From D towards DQG, one inequality at a time: formylallene (C₄H₄O) with its C2–C3–C4–O dihedral at 90°, (6e, 6o)

The model geometry is Cs, with these bond lengths in Å: C1–C2 1.29; C2–C3 1.31; C3–C4 1.47; C4–O 1.20; C1–H1, C1–H2 1.08; C3–H3 1.08; C4–H4 1.11. Angles: C1–C2–C3 180°, C2–C3–C4 121°, O–C4–C3 124°, H3–C3–C4 116°, H4–C4–C3 114°, H1–C1–C2 122°. Dihedrals: H1–C1–C3–C4 90°, C2–C3–C4–O 180°, H3–C3–C4–O 0°, H4–C4–C3–C2 0°. From there the two halves turn rigidly about C3–C4, until the dihedral C2–C3–C4–O is 90°. H is the Coulomb Hamiltonian of 6 electrons in the 6 natural orbitals of a singlet CASSCF/6-31G solution, with 15 inner orbitals kept full. This finite model is defined by its integrals in double precision, and its lower bounds say nothing about the continuum.

Orbitals (main atomic weights):
1: π(C1–C2); C1 2p 50%, C2 2p 44%
2: π(C2–C3); C3 2p 53%, C2 2p 44%
3: π(C4–O); O 2p 59%, C4 2p 36%
4: π*(C4–O); C4 2p 54%, O 2p 36%
5: π*(C2–C3); C2 2p 51%, C3 2p 44%
6: π*(C1–C2); C2 2p 47%, C1 2p 43%

The determinant Φ with occupations |222000⟩ lies at −228.4744 hartree. E is H's lowest singlet eigenvalue, in millihartree (mEh) from there, and −E will be called the correlation energy. Starting from the D lower bound, how much does each short violated inequality of type Q or G buy?

Energy bounds are rounded outwards (lower ones down, upper ones up). The gaps and percentages that follow come from the printed numbers.

⟨H⟩ is linear in the one- and two-electron density matrices (the moments), so its minimum under conditions that every state obeys is a lower bound, here certified in interval arithmetic. The minimizing moments are called the optimum. With annihilators a, occupations n = a†a and their total N, ⟨B†B⟩ ≥ 0 for any linear combination B of monomials aa (D), a†a† (Q) or a†a (G). The moments are spin-invariant, and obey the sum rules ⟨X(N − 6)⟩ = ⟨XS_z⟩ = 0 for X = 1 or a†a.

Full CI (175 singlet functions) gives a state Ψ with the leading weights |222000⟩ 0.879, |202020⟩ 0.036, |220200⟩ 0.035, |022002⟩ 0.027, |022101⟩ 0.0047, |220101⟩ 0.0040 and occupations 1.921, 1.918, 1.908, 0.092, 0.082, 0.079. Ψ proves E ≤ −99.049 and is numerically exact, so a lower bound's gap to that is its own slack. D gives E ≥ −1846.2, a gap of 1764% of the correlation energy, and DQG gives E ≥ −100.847 (1.8%, in 0.2 s). Each step below finds a few monomials that expose a violation in the last optimum, imposes the condition on all their combinations (a small block of its matrix), and minimizes again. Progress is given as a share of the way from D to DQG. Moments are uncertified, and those of the D optimum include the occupations 2.744, 0.033, 2.777, 0.213, 0.018, 0.215.

Step 1. The optimum violates G on orbitals 1 [π(C1–C2)] and 3 [π(C4–O)]. For B = a†₃↑a₁↓, B†B = n₁↓(1−n₃↑) = n₁↓ − n₁↓n₃↑ has the mean 0.041 in Ψ, but −2.076 in that optimum. Then E ≥ −1752.1, up by 94.1, and 5.4% of the way.

Step 2. The optimum violates G on orbitals 2 [π(C2–C3)] and 3 [π(C4–O)]. For B = a†₃↑a₂↓, B†B = n₂↓(1−n₃↑) = n₂↓ − n₂↓n₃↑ has the mean 0.044 in Ψ, but −1.729 in that optimum. Then E ≥ −1428.4, up by 323.7, and 24% of the way.

Step 3. The optimum violates Q on orbital 3 [π(C4–O)]. For B = a†₃↑a†₃↓, B†B = (1−n₃↑)(1−n₃↓) = 1 − n₃↑ − n₃↓ + n₃↑n₃↓ has the mean 0.042 in Ψ, but −0.575 in that optimum. Then E ≥ −1357.9, up by 70.5, and 28% of the way.

Step 4. The optimum violates Q on orbital 1 [π(C1–C2)]. For B = a†₁↑a†₁↓, B†B = (1−n₁↑)(1−n₁↓) = 1 − n₁↑ − n₁↓ + n₁↑n₁↓ has the mean 0.035 in Ψ, but −1.307 in that optimum. Then E ≥ −1300.5, up by 57.4, and 31% of the way.

Step 5. The optimum violates G on orbitals 1 [π(C1–C2)], 3 [π(C4–O)] and 4 [π*(C4–O)]. Take B₁ = a†₃↑a₁↓ and B₂ = a†₄↑a₁↓.
rounded mean of | Ψ | after step 4
B₁†B₁ = n₁↓(1−n₃↑) = n₁↓ − n₁↓n₃↑ | 0.041 | 0.000
B₂†B₂ = n₁↓(1−n₄↑) = n₁↓ − n₁↓n₄↑ | 0.920 | −0.113
B₁†B₂ = −n₁↓a†₄↑a₃↑ | 0.000 | 0.715
The last column's −0.113 for B₂ is already impossible, and the cross term makes it worse. For B = B₁ − B₂, ⟨B†B⟩ = 0.000 − 0.113 − 2×0.715 = −1.543, against 0.961 in Ψ. Then E ≥ −1254.3, up by 46.2, and 34% of the way.

Step 6. The optimum violates Q on orbital 2 [π(C2–C3)]. For B = a†₂↑a†₂↓, B†B = (1−n₂↑)(1−n₂↓) = 1 − n₂↑ − n₂↓ + n₂↑n₂↓ has the mean 0.040 in Ψ, but −0.698 in that optimum. Then E ≥ −1225.4, up by 28.9, and 36% of the way.

Step 7. The optimum violates Q on orbitals 1 [π(C1–C2)] and 3 [π(C4–O)]. Take B₁ = a†₁↑a†₁↓ and B₂ = a†₃↑a†₃↓.
rounded mean of | Ψ | after step 6
B₁†B₁ = (1−n₁↑)(1−n₁↓) = 1 − n₁↑ − n₁↓ + n₁↑n₁↓ | 0.035 | 0.050
B₂†B₂ = (1−n₃↑)(1−n₃↓) = 1 − n₃↑ − n₃↓ + n₃↑n₃↓ | 0.042 | 0.000
B₁†B₂ = a₁↓a₁↑a†₃↑a†₃↓ = a†₃↑a†₃↓a₁↓a₁↑ | 0.003 | −0.689
In the last column B₂ has a mean square of about zero, which by Cauchy–Schwarz leaves no room for such a cross term. For B = B₁ + B₂, ⟨B†B⟩ = 0.050 + 0.000 − 2×0.689 = −1.328, against 0.083 in Ψ. Then E ≥ −1154.8, up by 70.6, and 40% of the way.

Step 8. The optimum violates G on orbitals 2 [π(C2–C3)], 3 [π(C4–O)] and 4 [π*(C4–O)]. Take B₁ = a†₃↑a₂↓ and B₂ = a†₄↑a₂↓.
rounded mean of | Ψ | after step 7
B₁†B₁ = n₂↓(1−n₃↑) = n₂↓ − n₂↓n₃↑ | 0.044 | 0.000
B₂†B₂ = n₂↓(1−n₄↑) = n₂↓ − n₂↓n₄↑ | 0.915 | −0.120
B₁†B₂ = −n₂↓a†₄↑a₃↑ | 0.000 | 0.585
The last column's −0.120 for B₂ is already impossible, and the cross term makes it worse. For B = B₁ − B₂, ⟨B†B⟩ = 0.000 − 0.120 − 2×0.585 = −1.290, against 0.959 in Ψ. Then E ≥ −1068.9, up by 85.9, and 45% of the way.

Step 9. The optimum violates Q on orbitals 1 [π(C1–C2)] and 3 [π(C4–O)]. Take B₁ = a†₃↑a†₃↓ and B₂ = a†₁↑a†₃↓.
rounded mean of | Ψ | after step 8
B₁†B₁ = (1−n₃↑)(1−n₃↓) = 1 − n₃↑ − n₃↓ + n₃↑n₃↓ | 0.042 | 0.000
B₂†B₂ = (1−n₁↑)(1−n₃↓) = 1 − n₁↑ − n₃↓ + n₁↑n₃↓ | 0.005 | −0.010
B₁†B₂ = −(1 − n₃↓)a†₁↑a₃↑ | 0.007 | −0.512
The last column's −0.010 for B₂ is already impossible, and the cross term makes it worse. For B = B₁ + B₂, ⟨B†B⟩ = 0.000 − 0.010 − 2×0.512 = −1.034, against 0.061 in Ψ. Then E ≥ −946.0, up by 122.9, and 52% of the way.

Step 10. The optimum violates G on orbitals 3 [π(C4–O)], 4 [π*(C4–O)] and 5 [π*(C2–C3)]. Take B₁ = a†₄↑a₅↓ and B₂ = a†₃↑a₅↓.
rounded mean of | Ψ | after step 9
B₁†B₁ = (1−n₄↑)n₅↓ = n₅↓ − n₄↑n₅↓ | 0.039 | −0.042
B₂†B₂ = (1−n₃↑)n₅↓ = n₅↓ − n₃↑n₅↓ | 0.002 | −0.125
B₁†B₂ = −n₅↓a†₃↑a₄↑ | 0.000 | 0.438
The last column's −0.125 for B₂ is already impossible, and the cross term makes it worse. For B = B₁ − B₂, ⟨B†B⟩ = −0.042 − 0.125 − 2×0.438 = −1.043, against 0.041 in Ψ. Then E ≥ −901.7, up by 44.3, and 54% of the way.

Some later steps, taken in the same way:
step | type | the block's lowest eigenvalue | E ≥ | of the way | gap over −E
15 | Q | −0.22 | −834.2 | 58% | 742%
20 | G | −0.32 | −801.2 | 60% | 709%
30 | G | −0.21 | −682.5 | 67% | 589%
40 | G | −0.16 | −647.2 | 69% | 553%

At step 10, withdrawing the block of step 1, 2, 3, 4, 5, 6, 7, 8, 9 or 10 would cost under 0.1, under 0.1, under 0.1, under 0.1, 84.1, 4.6, 8.0, 57.3, 121.3 or 44.3 mEh. After step 40, the whole matrices still have an eigenvalue of −0.51 in Q and −2.0 in G.